Ground-state phase diagram of the hard-core lattice gas on the centred rectangular lattice

The infinite centred rectangular lattice consists of the integer points (x, y) with x + y even, with metric R² = x² + 2y². Each site has an occupation n = 0 or 1, and H = Σ V nᵢnⱼ − Σ μ nᵢ, counting each pair once, with couplings labelled by symmetry class. No two particles may form a pair of class 1, 2, 3 or 4.

class | R² | example | pairs per site
1 | 3 | (0,0) to (1,1) | 2
2 | 4 | (0,0) to (2,0) | 1
3 | 8 | (0,0) to (0,2) | 1
4 | 11 | (0,0) to (3,1) | 2
5 | 12 | (0,0) to (2,2) | 2
6 | 16 | (0,0) to (4,0) | 1
8 | 24 | (0,0) to (4,2) | 2

Bound the ground-state energy per site, E₀, for all real V₅, V₆, V₈ and μ.

With spatial averages θ = ⟨n⟩ and P = ⟨nᵢnⱼ⟩, the energy per site is E = −μθ + 2V₅P₅ + V₆P₆ + 2V₈P₈. An inequality that holds in every state of a small cluster can be averaged over all the cluster's symmetry images. That makes it a linear constraint on these moments in any configuration, periodic or not. Below, a, b, c, … are the values on a cluster's sites, in order, and brackets give the classes of their pairs.

On the triangle a (−2,0), b (0,0), c (2,2) [ab excluded; bc in class 5; ac in 8], the integer N = a+b−c has ⟨N⟩ = θ and ⟨N²⟩ = 3θ − 2P₅ − 2P₈, so N(N−1) ≥ 0 gives L₁ = θ − P₅ − P₈ ≥ 0.
On the right triangle a (0,0), b (4,0), c (0,2) [ac excluded; ab in 6; bc in 8], (a−b+c)(a−b+c−1) ≥ 0 gives L₂ = θ − P₆ − P₈ ≥ 0.
On (−2,0), (2,0), (0,2) [ac, bc in 5; ab in 6], (a+b−c)(a+b−c−1) ≥ 0 gives L₃ = θ − 2P₅ + P₆ ≥ 0.
On a (0,0), b (2,0), c (−1,1), d (1,1), e (3,1), f (0,2), g (2,2) [ab, ac, ad, ae, af, bc, bd, be, bg, cd, cf, cg, de, df, dg, ef, eg, fg excluded; ag, bf in 5; ce in 6], N = a+b+c+d+e+f+g has ⟨N⟩ = 7θ and ⟨N²⟩ = 7θ + 4P₅ + 2P₆, so (N−1)(N−2) ≥ 0 gives L₄ = 1 − 7θ + 2P₅ + P₆ ≥ 0.
On a (−2,0), b (0,0), c (2,0), d (−1,1), e (1,1), f (−2,2), g (0,2), k (2,2) [ab, ad, ae, af, bc, bd, be, bg, cd, ce, ck, de, df, dg, dk, ef, eg, ek, fg, gk excluded; ag, bf, bk, cg in 5; ac, fk in 6; ak, cf in 8], N = a+b+c+d+e+f+g+k has ⟨N⟩ = 8θ and ⟨N²⟩ = 8θ + 8P₅ + 4P₆ + 4P₈, so (N−1)(N−2) ≥ 0 gives L₅ = 1 − 8θ + 4P₅ + 2P₆ + 2P₈ ≥ 0.
On a (−1,−1), b (1,−1), c (3,−1), d (−2,0), e (0,0), f (2,0), g (−1,1), k (1,1), l (3,1), m (0,2), o (2,2), add these lines, whose means follow the arrows:
  −(b + e + f + g + k + m) → −6θ
  bg + fm → 2P₅
  −(al + do) → −2P₈
  bm − co → 0, in a further class 7, with R² = 19
  cd − dl → 0, in a further class 9′, with R² = 27
Over 40 allowed states the least sum is −1, so L₆ = 1 − 6θ + 2P₅ − 2P₈ ≥ 0.

These, with the obvious P₅ ≥ 0, P₆ ≥ 0 and P₈ ≥ 0, enclose a polytope with 8 vertices. As E is linear, its least value at a vertex bounds E₀ from below.

vertex | k with Lₖ = 0 | θ | P₅ | P₆ | P₈ | E
I | 1, 2, 3 | 0 | 0 | 0 | 0 | 0
II | 1, 2, 3, 4, 6 | 1/4 | 1/4 | 1/4 | 0 | (2V₅ + V₆ − μ)/4
III | 1, 3, 4, 6 | 1/6 | 1/12 | 0 | 1/12 | (V₅ + V₈ − μ)/6
IV | 3, 4, 5 | 1/6 | 1/12 | 0 | 0 | (V₅ − μ)/6
V | 2, 4, 5, 6 | 1/6 | 0 | 1/6 | 0 | (V₆ − μ)/6
VI | 4, 5, 6 | 1/7 | 0 | 0 | 1/14 | (V₈ − μ)/7
VII | 1, 2, 6 | 1/8 | 0 | 0 | 1/8 | (2V₈ − μ)/8
VIII | 5 | 1/8 | 0 | 0 | 0 | −μ/8

Periodic structures realize these:
I: the empty lattice.
II: particles only at (0,0), with periods (2,2), (2,−2) (4-site cell).
III: particles only where 2x + y ≡ 0 mod 6 (6-site cell).
IV: particles only where 5x − y ≡ 0 mod 12 (6-site cell).
V: particles only where 3x − y ≡ 0 mod 12 (6-site cell).
VI: particles only where x + 2y ≡ 0 mod 7 (7-site cell).
VII: particles only where x + 2y ≡ 0 mod 8 (8-site cell).
VIII: particles only where 3x − y ≡ 0 mod 16 (8-site cell).

As all 8 are realized, the bound is always exact. A realized vertex is a ground state wherever no adjacent vertex (in brackets) is lower, for example:
VI: 7V₅ + V₈ ≥ μ (III), 7V₅ ≥ 6V₈ + μ (IV), 7V₆ ≥ 6V₈ + μ (V), 6V₈ + μ ≥ 0 (VII), μ ≥ 8V₈ (VIII).
VII: μ ≥ 2V₈ (I), 4V₅ + 2V₆ ≥ 2V₈ + μ (II), 4V₅ ≥ 2V₈ + μ (III), 4V₆ ≥ 6V₈ + μ (V), 6V₈ + μ ≤ 0 (VI).
VIII: μ ≥ 0 (I), 4V₅ ≥ μ (IV), 4V₆ ≥ μ (V), 8V₈ ≥ μ (VI).

The last table starts from the box in which each moment has its own range, and admits the Lₖ by cluster size. It counts the region's vertices and those that a structure realizes. The searches whose results were kept took 0.1 s, with candidate clusters and inequalities already listed.

inequalities | vertices | realized | relative volume
none | 16 | 1 | 16800
up to 3 sites | 7 | 1 | 1230
up to 7 sites | 7 | 5 | 1.07
up to 8 sites | 8 | 7 | 1.06
up to 11 sites | 8 | 8 | 1.00